The quadrupole moment Θ_xx of boratabenzene from density matrices under an energy cap

Boratabenzene, C₅H₆B⁻, is the planar ring BH–CH–CH–CH–CH–CH, numbered 1 to 6 in that order. The ring atoms lie on a circle in the yz plane, with z pointing from its centre to B1 and numbers increasing from +z towards +y, and outside bonds are radial. Its bonds, and their symmetric copies, are B1–C2 = 1.52, C2–C3 = 1.40, C3–C4 = 1.41, B–H = 1.19 and C–H = 1.09 Å. Ĥ is the Coulomb Hamiltonian of 6 π electrons (36 more are frozen) in 6 orbitals: π₁² π₂² π₃² of Hartree–Fock (RHF) in cc-pVDZ, and the 3 virtual π combinations closest to the STO-3G space. Its rounded integrals define a finite-basis problem, not the continuum one. Energies are in mEh, with totals counted from E(RHF) = −217.524 Eh. The Fock levels are π₁ −270 (28% on C4), π₂ −132 (26% each on C3 and C5), π₃ −67 (32% on C4), π₄ 456 (26% each on C2 and C6), π₅ 481 (41% on B1) and π₆ 682 (29% on B1). Percentages are uncertified weights of orbitals on atoms and, below, of vectors in excitations i → a of the RHF determinant (only the largest are listed).

ψ is the lowest of 95 ¹A₁ states (in C₂v), and A is the quadrupole moment Θ_xx, ½Σq(3x² − r²) over all charges q, about the centre of nuclear charge (in ea₀²). Operators are projected on these states. Enclose ⟨A⟩ in ψ by semidefinite programs over the 204 elements of the one- and two-electron density matrices, given the electron number N, the spin S and an upper bound U on the energy. Bounds are rounded outwards. Widths are taken from the printed bounds; other table entries, intermediate steps and diagnostics use unrounded values.

The one-electron matrix of A has the rounded eigenvalues 1.266, 1.863, 2.058, 2.948, 3.138, 3.432, and the nuclei and frozen electrons add −8.468. Filling the unrounded ones from either end with 3 pairs gives A₋ = 1.9 ≤ A ≤ A₊ = 10.58. Shell by shell, RHF gives −8.468 (nuclei and frozen electrons) + 2×1.321 (π₁) + 2×2.079 (π₂) + 2×1.866 (π₃) ≈ 2.06. Every state has ⟨O†O⟩ ≥ 0 for O ~ aa (D), a†a† (Q) and a†a (G), and ⟨O†O + OO†⟩ ≥ 0 for aaa (T1) and a†aa (T2). For O ~ a†a that keep its spin and spatial symmetry, the eigenstate ψ also obeys 7 Brillouin equations ⟨[Ĥ, O]⟩ = 0 (B) and, being the lowest, stability, ⟨[O†, [Ĥ, O]]⟩ ≥ 0 (St). So ⟨A⟩ lies between the extremes of A over all density matrices that pass these tests and have ⟨Ĥ⟩ ≤ U; no gap is needed. With U = −53.31, from full CI, verified dual solutions give these intervals, whose widths are in units of 0.162, the distance from RHF's 2.064 to the uncertified true 2.226:
conditions | largest block | seconds | energy ≥ | ⟨A⟩ | width
D and occupations ≤ 2 | 13 | 0.30 | −984 | [1.90, 7.87] | 37
DQ | 13 | 0.36 | −196 | [1.96, 6.49] | 28
DQG | 20 | 0.62 | −62.6 | [2.09, 2.49] | 2.5
DQG + B | 20 | 0.59 | −62.6 | [2.13, 2.45] | 2.0
DQG + T1 + T2 | 112 | 7.0 | −53.56 | [2.198, 2.260] | 0.38
DQG + T1 + T2 + B | 112 | 6.7 | −53.56 | [2.205, 2.253] | 0.30

B removes 20% of the DQG width. It cannot raise the energy bound, since the relaxed set is closed under orbital rotations. T1 and T2 take the distance from that bound to U from 9.29 to 0.25, for which a square-root law predicts a width of 0.4×√(0.25/9.29) ≈ 0.066; it is 0.062. Keeping occupations between 0 and 2, DQG + B gives [2.12, 2.54] without D, [2.12, 2.51] without Q and [2.06, 6.48] without G.

On states of this N and S, with the squares O†O sorted by O's spin, the DQG certificates read, with rounded multipliers, A − 2.09 ⪰ 0.00773(U − Ĥ) + squares, whose mean in ψ includes 38% from triplet G, 30% from singlet G and 12% from singlet D; and 2.49 − A ⪰ 0.0133(U − Ĥ) + squares, whose mean in ψ includes 34% from singlet G, 27% from singlet D and 23% from triplet G. DQG's extreme one-electron density matrices (uncertified) differ most in:
element | of A | at the minimum | in ψ | at the maximum
π₃–π₆ | 0.215 | −0.065 | −0.007 | 0.040
π₄ | 3.117 | 0.038 | 0.066 | 0.133
π₁–π₅ | 0.168 | −0.050 | 0.005 | 0.045
π₂–π₄ | 0.15 | −0.069 | −0.015 | 0.023
The minimum has |⟨[Ĥ, O]⟩| = 81 for the rotation of π₃ into π₆, and a violated doublet T2 condition, led by a†(π₅) a(π₆) a(π₂). The maximum has |⟨[Ĥ, O]⟩| = 69 for the rotation of π₃ into π₆, and a violated doublet T2 condition, led by a†(π₂) a(π₂) a(π₄).

Looser caps give these intervals, beside the extremes over genuine states under the same cap:
cap U | all ¹A₁ states (uncertified) | DQG | DQG + B | DQG + B + St
none | – | [1.90, 10.58] | [2.05, 9.98] | [2.05, 6.82]
0 (RHF) | [1.93, 2.82] | [1.93, 2.95] | [2.05, 2.89] | [2.05, 2.89]
−50.8 (CISD) | [2.14, 2.33] | [2.07, 2.52] | [2.12, 2.48] | [2.12, 2.48]
−53.31 (full CI) | [2.2225, 2.2291] | [2.09, 2.49] | [2.13, 2.45] | [2.13, 2.45]

With no cap, B and St leave 55% of DQG's interval, and B alone 91%. The RHF value, 2.0644, is first excluded by DQG, and DQG + T1 + T2 + B proves that correlation in this space raises ⟨A⟩ by 0.140 to 0.189 ea₀².